Keeping one direction of a positive remainder for a Coulomb-plus-quadratic potential in two dimensions

(a) A particle in two dimensions has H = −∇² + V with V = r² − 1/r (ħ²/2m = 1). E₀ is its lowest energy. Compare V with a solvable potential, then improve that bound by the Cauchy–Schwarz inequality.
(b) As in (a), with V = r² − 4/r.
(c) As in (a), with V = r² − 6/r.

Bounds are rounded outwards (lower ones down, upper ones up). Percentages come from the rounded numbers as printed.

(a) The ground state has no node, so work among radial states. Here ∇²ψ = ψ″ + ψ′/r, with weight r.

With the Coulomb potential V₀ = −1/r, H₀ has levels eₙ = −1/(2n + 1)². It has φ = e^(−r) at energy e₀ = −1 and a gap Δ = 8/9 above it. The remainder P = V − V₀ is nonnegative,
  V − V₀ = r² ≥ 0
and dropping it gives E₀ ≥ −1.

Keep instead P ≥ |Pφ⟩⟨Pφ|/⟨P⟩ and H₀ ≥ e₀ + Δ(1 − |φ⟩⟨φ|). Their sum exceeds e₀ by at least the lower eigenvalue δ of a 2 × 2 matrix on the span of φ and Pφ, with trace Δ + ⟨P²⟩/⟨P⟩ and determinant Δ⟨P⟩. Averaging over the normalized φ², ⟨rⁿ⁺¹⟩/⟨rⁿ⟩ = (n + 2)/2, so ⟨r²⟩ = 3/2 and ⟨r⁴⟩ = 15/2. Then
  ⟨P⟩ = ⟨r²⟩ = 3/2
  ⟨P²⟩ = ⟨r⁴⟩ = 15/2
  trace = 8/9 + (15/2)/(3/2) = 53/9 and determinant = 4/3
so E₀ ≥ −1 + δ = −1 + 53/18 − √((53/18)² − 4/3) = 35/18 − √2377/18 > −0.77. From above, φ itself gives E₀ ≤ −1 + 3/2 = 1/2 = 0.5.

Take ψ = (1 + r)φ with φ = e^(−2r), so that ψ′/φ = −2r − 1. Averaging over the normalized φ², ⟨rⁿ⁺¹⟩/⟨rⁿ⟩ = (n + 2)/4, so ⟨1/r⟩ = 4, ⟨r⟩ = 1/2, ⟨r²⟩ = 3/8, ⟨r³⟩ = 3/8 and ⟨r⁴⟩ = 15/32. Then
  norm = ⟨r² + 2r + 1⟩ = 3/8 + 1 + 1 = 19/8
  kinetic = ⟨4r² + 4r + 1⟩ = 3/2 + 2 + 1 = 9/2
  potential = ⟨r⁴ + 2r³ + r² − r − 2 − 1/r⟩ = 15/32 + 3/4 + 3/8 − 1/2 − 2 − 4 = −157/32
and E₀ ≤ (9/2 − 157/32)/(19/8) = −13/76 < −0.17.

So −0.77 ≤ E₀ ≤ −0.17, a gap of 31% of the kinetic energy (1.95). Numerically (uncertified) E₀ ≈ −0.209. On the same scale the lower bounds −1.00 and −0.77 miss it by 41% and 29%, and the upper bounds 0.50 and −0.17 by 36% and 2.0%. The projection recovers 29% of what dropping P lost. Temple's inequality can't use this φ and this gap, because ⟨P⟩ ≥ Δ.

(b) With the Coulomb potential V₀ = −4/r, H₀ has levels eₙ = −16/(2n + 1)². It has φ = e^(−4r) at energy e₀ = −16 and a gap Δ = 128/9 above it. The remainder P = V − V₀ is nonnegative,
  V − V₀ = r² ≥ 0
and dropping it gives E₀ ≥ −16.

Averaging over the normalized φ², ⟨rⁿ⁺¹⟩/⟨rⁿ⟩ = (n + 2)/8, so ⟨r²⟩ = 3/32 and ⟨r⁴⟩ = 15/512. Then
  ⟨P⟩ = ⟨r²⟩ = 3/32
  ⟨P²⟩ = ⟨r⁴⟩ = 15/512
  trace = 128/9 + (15/512)/(3/32) = 2093/144 and determinant = 4/3
so E₀ ≥ −16 + δ = −16 + 2093/288 − √((2093/288)² − 4/3) > −15.90768. From above, φ itself gives E₀ ≤ −16 + 3/32 = −509/32 = −15.90625.

So −15.90768 ≤ E₀ ≤ −15.90625, a gap of 0.0088% of the kinetic energy (16.2). Numerically (uncertified) E₀ ≈ −15.907402. On the same scale the lower bounds −16.00000 and −15.90768 miss it by 0.57% and 0.0017%, and the upper by 0.0071%. The projection recovers 99.7% of what dropping P lost.

(c) With the Coulomb potential V₀ = −6/r, H₀ has levels eₙ = −36/(2n + 1)². It has φ = e^(−6r) at energy e₀ = −36 and a gap Δ = 32 above it. The remainder P = V − V₀ is nonnegative,
  V − V₀ = r² ≥ 0
and dropping it gives E₀ ≥ −36.

Averaging over the normalized φ², ⟨rⁿ⁺¹⟩/⟨rⁿ⟩ = (n + 2)/12, so ⟨r²⟩ = 1/24 and ⟨r⁴⟩ = 5/864. Then
  ⟨P⟩ = ⟨r²⟩ = 1/24
  ⟨P²⟩ = ⟨r⁴⟩ = 5/864
  trace = 32 + (5/864)/(1/24) = 1157/36 and determinant = 4/3
so E₀ ≥ −36 + δ = −36 + 1157/72 − √((1157/72)² − 4/3) > −35.958460. From above, φ itself gives E₀ ≤ −36 + 1/24 = −863/24 < −35.958333.

So −35.958460 ≤ E₀ ≤ −35.958333, a gap of 0.00035% of the kinetic energy (36.1). Numerically (uncertified) E₀ ≈ −35.9584387. On the same scale the lower bounds −36.000000 and −35.958460 miss it by 0.12% and under 0.0001%, and the upper by 0.00029%. The projection recovers 99.9% of what dropping P lost.